Thermal correlation of the spin-½ XY antiferromagnet on the Cairo pentagonal lattice at T = 6

The infinite Cairo pentagonal lattice has sites A to F in each cell (x,y). The bonds are A–B, A–C, A–E(0,−1), B–C(1,0), B–D, B–F(0,−1), C–E, D–E, D–F, E–F(−1,0) and their translates, where a bare letter means cell 0. Each site has Pauli matrices X, Y, Z, and H is the sum of XᵢXⱼ + YᵢYⱼ over bonds. Bound ⟨X₁X₂⟩, where spin 1 is on A and spin 2 is on B, in any equilibrium state at temperature T = 6 that has all of H's symmetries.

Bounds are rounded outwards (lower ones down, upper ones up), unless marked "about". Gaps come from the printed numbers.

In equilibrium no local operator a can lower the free energy, which gives the energy–entropy balance ⟨a†[H,a]⟩/T ≥ ⟨a†a⟩ ln(⟨a†a⟩/⟨aa†⟩). The right side is convex, and so at least its tangent (1 + t)⟨a†a⟩ − c⟨aa†⟩ whenever c ≥ eᵗ.

Number the nearby sites 3 = C, 4 = E(0,−1), 5 = C(1,0), 6 = D, 7 = F(0,−1). Then [H, X₁] = −2iZ₁Y₂ − 2iZ₁Y₃ − 2iZ₁Y₄ and [H, Z₁] = −2iY₁X₂ + 2iX₁Y₂ − 2iY₁X₃ + 2iX₁Y₃ − 2iY₁X₄ + 2iX₁Y₄, and so on. Symmetry, with complex conjugation, reduces the averages needed below to m₁ = ⟨X₁X₂⟩, m₂ = ⟨Z₁Z₂⟩, m₃ = ⟨X₁X₅⟩, m₄ = ⟨X₁X₆⟩, m₅ = ⟨X₁X₃⟩, m₆ = ⟨X₂X₃⟩ and m₇ = ⟨X₂X₄⟩. Each inequality is scaled to whole numbers.

For a lower bound:
a = X₂ + X₁ + iY₁Z₂ + iZ₁Y₂ has ⟨a†a⟩ = 4 + 8m₁ − 4m₂, ⟨aa†⟩ = 4 + 4m₂ and ⟨a†[H,a]⟩ = −8 − 48m₁ + 8m₂ − 8m₃ − 16m₄ − 8m₅ − 8m₆ − 8m₇, and with t = −1/4, c = 11/14 gives −25 − 294m₁ + 157m₂ − 28m₃ − 56m₄ − 28m₅ − 28m₆ − 28m₇ ≥ 0.
a = X₂ − X₁ − iY₁Z₂ + iZ₁Y₂ has ⟨a†a⟩ = 4 − 8m₁ − 4m₂, ⟨aa†⟩ = 4 + 4m₂ and ⟨a†[H,a]⟩ = 8 − 48m₁ − 8m₂ + 8m₃ + 16m₄ − 8m₅ + 8m₆ + 8m₇, and with t = 1, c = 11/4 gives 13 + 24m₁ + 53m₂ + 4m₃ + 8m₄ − 4m₅ + 4m₆ + 4m₇ ≥ 0.
a = Z₂ − iX₁Y₂ + iY₁X₂ − Z₁ has ⟨a†a⟩ = 4 − 8m₁ − 4m₂, ⟨aa†⟩ = 4 + 8m₁ − 4m₂ and ⟨a†[H,a]⟩ = 16 − 64m₁ − 16m₂ + 8m₃ + 16m₄ − 8m₅ + 8m₆ + 8m₇, and with t = 3/2, c = 9/2 gives 8 + 34m₁ − 8m₂ + m₃ + 2m₄ − m₅ + m₆ + m₇ ≥ 0.
Added with weights 1, 1, 26, these make 196 + 614m₁ + 2m₂ + 2m₃ + 4m₄ − 58m₅ + 2m₆ + 2m₇ ≥ 0. As no m exceeds 1 in size, m₁ ≥ −133/307, about −0.433.

For an upper bound:
a = Z₂ has ⟨a†a⟩ = 1, ⟨aa†⟩ = 1 and ⟨a†[H,a]⟩ = −16m₁, and with t = 0, c = 1 gives −m₁ ≥ 0.
So m₁ ≤ 0.

Imposing this for every a on k connected sites, at 12 equally spaced t up to ±1.1, with stationarity and positive density matrices on k + 1 sites, is a semidefinite program. Gaps are relative to the size of a 14-site cluster's uncertified −0.16.
k | shapes of k sites | unknown averages | m₁ ≥ | m₁ ≤ | gap | time
1 | 2 | 4 | −1.000 | 0.002 | 626% | 0.1 s
2 | 2 | 12 | −0.341 | −0.072 | 168% | 0.2 s
3 | 4 | 125 | −0.268 | −0.099 | 106% | 3 s

At k = 3, the range is [−0.625, 0.622] without the balance inequalities, [−0.544, −0.097] with only the negative t, [−0.268, −0.085] with only the positive t, and [−0.278, −0.096] with four t up to ±0.9. Leaving out stationarity gives [−0.269, −0.099]. At other temperatures, with the t spaced to suit, it is [−0.047, −0.037] at T = 24, [−0.106, −0.065] at T = 12, [−0.490, −0.121] at T = 3 and [−0.602, −0.116] at T = 3/2.